Closed walks for free fermions on a graph of six sites and eight bonds

Each site has one fermion mode, and the number of particles is free. Enclose the lowest eigenvalue E₀ of
  (a) H = (−c₁†c₂ − c₁†c₃ − c₂†c₃ − 2c₂†c₄ − 2c₃†c₄ − 2c₄†c₅ − 2c₄†c₆ − c₅†c₆ + h.c.) + c₁†c₁ + c₂†c₂ + c₃†c₃ + c₄†c₄ + 2c₅†c₅ + 2c₆†c₆
  (b) H = (−c₁†c₂ − c₁†c₃ − 2c₂†c₃ − 2c₂†c₄ − 2c₃†c₄ − 2c₄†c₅ − 2c₄†c₆ − 2c₅†c₆ + h.c.) − c₁†c₁ + c₂†c₂ + c₃†c₃ − c₄†c₄ + c₅†c₅ + c₆†c₆
  (c) H = (−c₁†c₂ − c₁†c₃ − c₂†c₃ − c₂†c₄ − c₃†c₄ + c₄†c₅ + c₄†c₆ + c₅†c₆ + h.c.) + c₁†c₁ − c₂†c₂ − c₃†c₃ + c₄†c₄ − c₅†c₅ − c₆†c₆

Bounds, including intermediate ones, are rounded outwards (lower ones down, upper ones up). Percentages come from the rounded numbers as printed.

(a) Let T be the one-particle matrix. Filling its negative levels gives E₀ = (tr T − S)/2, with S = tr |T|. S is bounded through the traces of powers of T, which are sums over closed walks. Here tr T = 8. Applied to each site's unit vector, T, T² and T³ give
  site 1: (1, −1, −1, 0, 0, 0), (3, −1, −1, 4, 0, 0), (5, −11, −11, 8, −8, −8)
  site 2 (and 3, in another order): (−1, 1, −1, −2, 0, 0), (−1, 7, 3, −2, 4, 4), (−11, 9, 1, −38, 8, 8)
  site 4: (0, −2, −2, 1, −2, −2), (4, −2, −2, 17, −4, −4), (8, −38, −38, 41, −38, −38)
  site 5 (and 6): (0, 0, 0, −2, 2, −1), (0, 4, 4, −4, 9, 0), (−8, 8, 8, −38, 26, −1)
Their squared norms add up to tr T² = 3 + 2·7 + 17 + 2·9 = 52, tr T⁴ = 27 + 2·95 + 345 + 2·129 = 820 and tr T⁶ = 459 + 2·1775 + 7521 + 2·2313 = 16156. By Hölder's inequality, √((tr T²)³/tr T⁴) ≤ S ≤ √(n tr T²) for n sites. That is √(52³/820) ≤ S ≤ √(6·52), or 13.0947 ≤ S ≤ 17.6636.

By the rows' sums of absolute values, every level has a size x between 0 and 9. Sum over the levels a polynomial that is nonnegative there, and whose only odd power is x:
  (x − 3)²(9 − x)(x + 15) = −x⁴ + 162x² − 864x + 1215, so S ≤ (−820 + 162·52 + 1215·6)/864 = 7447/432 ≤ 17.2385
  (x² − 7x + 10)²(x² + 14x + 59) = x⁶ − 68x⁴ + 2211x² − 6860x + 5900, so S ≤ (16156 − 68·820 + 2211·52 + 5900·6)/6860 = 3956/245 ≤ 16.1470
Finally, E₀ = (8 − S)/2.

Hence −4.0735 ≤ E₀ ≤ −2.5473, a gap of 23% of the upper bound's depth below the spectrum's mean (at 4). Numerically (uncertified) E₀ ≈ −3.6566, so the upper bound has 73% of the slack.

(b) Here tr T = 2. Applied to each site's unit vector, T, T² and T³ give
  site 1: (−1, −1, −1, 0, 0, 0), (3, 2, 2, 4, 0, 0), (−7, −13, −13, −12, −8, −8)
  site 2 (and 3): (−1, 1, −2, −2, 0, 0), (2, 10, 1, 4, 4, 4), (−13, −2, −29, −42, −12, −12)
  site 4: (0, −2, −2, −1, −2, −2), (4, 4, 4, 17, 4, 4), (−12, −42, −42, −49, −38, −38)
  site 5 (and 6): (0, 0, 0, −2, 1, −2), (0, 4, 4, 4, 9, 0), (−8, −12, −12, −38, 1, −26)
So tr T² = 3 + 2·10 + 17 + 2·9 = 58, tr T⁴ = 33 + 2·153 + 369 + 2·129 = 966 and tr T⁶ = 659 + 2·3066 + 8961 + 2·2473 = 20698. By Hölder's inequality, √(58³/966) ≤ S ≤ √(6·58), or 14.2119 ≤ S ≤ 18.6548.

Now x ≤ 9:
  (x − 3)²(9 − x)(x + 15) = −x⁴ + 162x² − 864x + 1215, so S ≤ (−966 + 162·58 + 1215·6)/864 = 655/36 ≤ 18.1945
  (x² − 7x + 10)²(x² + 14x + 59) = x⁶ − 68x⁴ + 2211x² − 6860x + 5900, so S ≤ (20698 − 68·966 + 2211·58 + 5900·6)/6860 ≤ 17.2957
Finally, E₀ = (2 − S)/2.

Hence −7.6479 ≤ E₀ ≤ −6.1059, a gap of 22% of the upper bound's depth below the spectrum's mean (at 1). Numerically E₀ ≈ −7.1306, so the upper bound has 66% of the slack.

(c) Here tr T = −2. Applied to each site's unit vector, T, T² and T³ give
  site 1: (1, −1, −1, 0, 0, 0), (3, 1, 1, 2, 0, 0), (1, −7, −7, 0, 2, 2)
  site 2 (and 3): (−1, −1, −1, −1, 0, 0), (1, 4, 4, 1, −1, −1), (−7, −10, −10, −9, 1, 1)
  site 4: (0, −1, −1, 1, 1, 1), (2, 1, 1, 5, 1, 1), (0, −9, −9, 5, 5, 5)
  site 5 (and 6): (0, 0, 0, 1, −1, 1), (0, −1, −1, 1, 3, −1), (2, 1, 1, 5, −3, 5)
So tr T² = 3 + 2·4 + 5 + 2·3 = 22, tr T⁴ = 15 + 2·36 + 33 + 2·13 = 146 and tr T⁶ = 107 + 2·332 + 237 + 2·65 = 1138. By Hölder's inequality, √(22³/146) ≤ S ≤ √(6·22), or 8.5399 ≤ S ≤ 11.4892.

Now x ≤ 5:
  (x − 2)²(5 − x)(x + 9) = −x⁴ + 57x² − 196x + 180, so S ≤ (−146 + 57·22 + 180·6)/196 = 547/49 ≤ 11.1633
  (x² − 4x + 3)²(x² + 8x + 19) = x⁶ − 23x⁴ + 235x² − 384x + 171, so S ≤ (1138 − 23·146 + 235·22 + 171·6)/384 = 497/48 ≤ 10.3542
  x(2x − 5)²(5 − x)(8x² + 80x + 225) = −32x⁶ + 1300x⁴ − 18125x² + 28125x, so S ≥ (32·1138 − 1300·146 + 18125·22)/28125 ≥ 8.7241
Finally, E₀ = (−2 − S)/2.

Hence −6.1771 ≤ E₀ ≤ −5.3620, a gap of 19% of the upper bound's depth below the spectrum's mean (at −1). Numerically E₀ ≈ −5.8408, so the upper bound has 59% of the slack.